Two spinless fermions in a double well, in one dimension

Two spinless fermions (ħ = m = 1) move in the continuum on the whole line, in the potential v(x) = −2 exp(−(x + 1.25)²/0.5625) − 2 exp(−(x − 1.25)²/0.5625). They have the Gaussian repulsion w(r) = 0.5 exp(−r²). E is the lowest level.

Bounds, including those on v, orbital energies and Onsager's cost, are rounded outwards (lower ones down, upper ones up). Tabulated gaps come from the printed numbers.

Cutting the line at ±7 with Neumann conditions can only lower E, and v ≥ −0.001 outside. With one or two particles out there, their repulsion dropped and the rest bounded as below, the energy is at least −1.100 − 0.001 = −1.101 or −2 × 0.001 = −0.002. So a lower bound for |x| < 7 holds on the whole line, up to −1.101.

Inside the cuts, orbitals 1 to 5 have energies of at least −1.0994, −0.8907, 0.0216, 0.0433, 0.1995. Dropping w gives E ≥ −1.0994 − 0.8907 = −1.9901.

Onsager: w is positive definite, so the two particles with countercharges 0.8 and 0.8 at −1.25 and 1.25 have energy ≥ 0, self-terms included. In place of their repulsion, v gains 0.8w(|x + 1.25|) + 0.8w(|x − 1.25|), at a cost of ½(2 + 0.8² + 0.8²)w(0) + 0.64w(2.5) ≤ 0.821. The new levels inside the cuts give E ≥ −0.792 − 0.577 − 0.821 = −2.190, worse than dropping w.

A preliminary trial state gives E ≤ −1.97. Bazley's inequality w ≥ P[P(w + c)⁻¹P]⁻¹P − c holds for any projection P and shift c > 0. If P keeps the orbital products with energy under the cutoff −1.97 + c, all others stay at or above −1.97, and a finite matrix gives the bound. For the orbitals (1,2) alone, ⟨w⟩ ≈ 0.168 − 0.148 ≈ 0.020 would become 1/1.395 − 0.7 ≈ 0.017 at c = 0.7. The cutoff −1.27 keeps one state and gives −1.974. The best trial state's main configurations in the first eight orbitals have these uncertified weights.
orbitals | energy | in that matrix's lowest state | in the best trial state (hard-wall orbitals)
(1,2) | −1.0994 − 0.8907 = −1.9901 | 1.0000 | 0.9994
(2,3) | −0.8907 + 0.0216 = −0.8691 | left out | 0.0002
(2,5) | −0.8907 + 0.1995 = −0.6912 | left out | 0.0002
all others | – | under 0.0005 | 0.0002

Rayleigh–Ritz with walls at ±7 gives upper bounds, and gaps are relative to w's effect, 0.0191.
c | cutoff | Neumann states | lower | upper | gap | time
0.7 | −1.27 | 1 | −1.9731 | −1.9698 | 17% | 60 ms
1 | −0.97 | 3 | −1.9723 | −1.9698 | 13% | 80 ms
2 | 0.03 | 12 | −1.97139 | −1.97051 | 4.6% | 80 ms
3 | 1.03 | 29 | −1.97117 | −1.97078 | 2.0% | 80 ms
10 | 8.03 | 141 | −1.9710280 | −1.9710202 | 0.041% | 0.11 s
Neumann cuts at ±2 give −2.539 inside and −2.082 outside, and walls there give −1.074. Neumann cuts at ±4 give −1.975 inside and −1.102 outside, and walls there give −1.967. Altogether −1.9710280 ≤ E ≤ −1.9710202. Even without w, the enclosures of the orbital energies would leave a gap of 2.7×10⁻⁶.

Other repulsions give:
w | E
0.05 exp(−r²) | [−1.98795, −1.98794]
0.125 exp(−r²) | [−1.98501, −1.98499]
0.25 exp(−r²) | [−1.98021, −1.98020]
0.75 exp(−r²) | [−1.96236, −1.96234]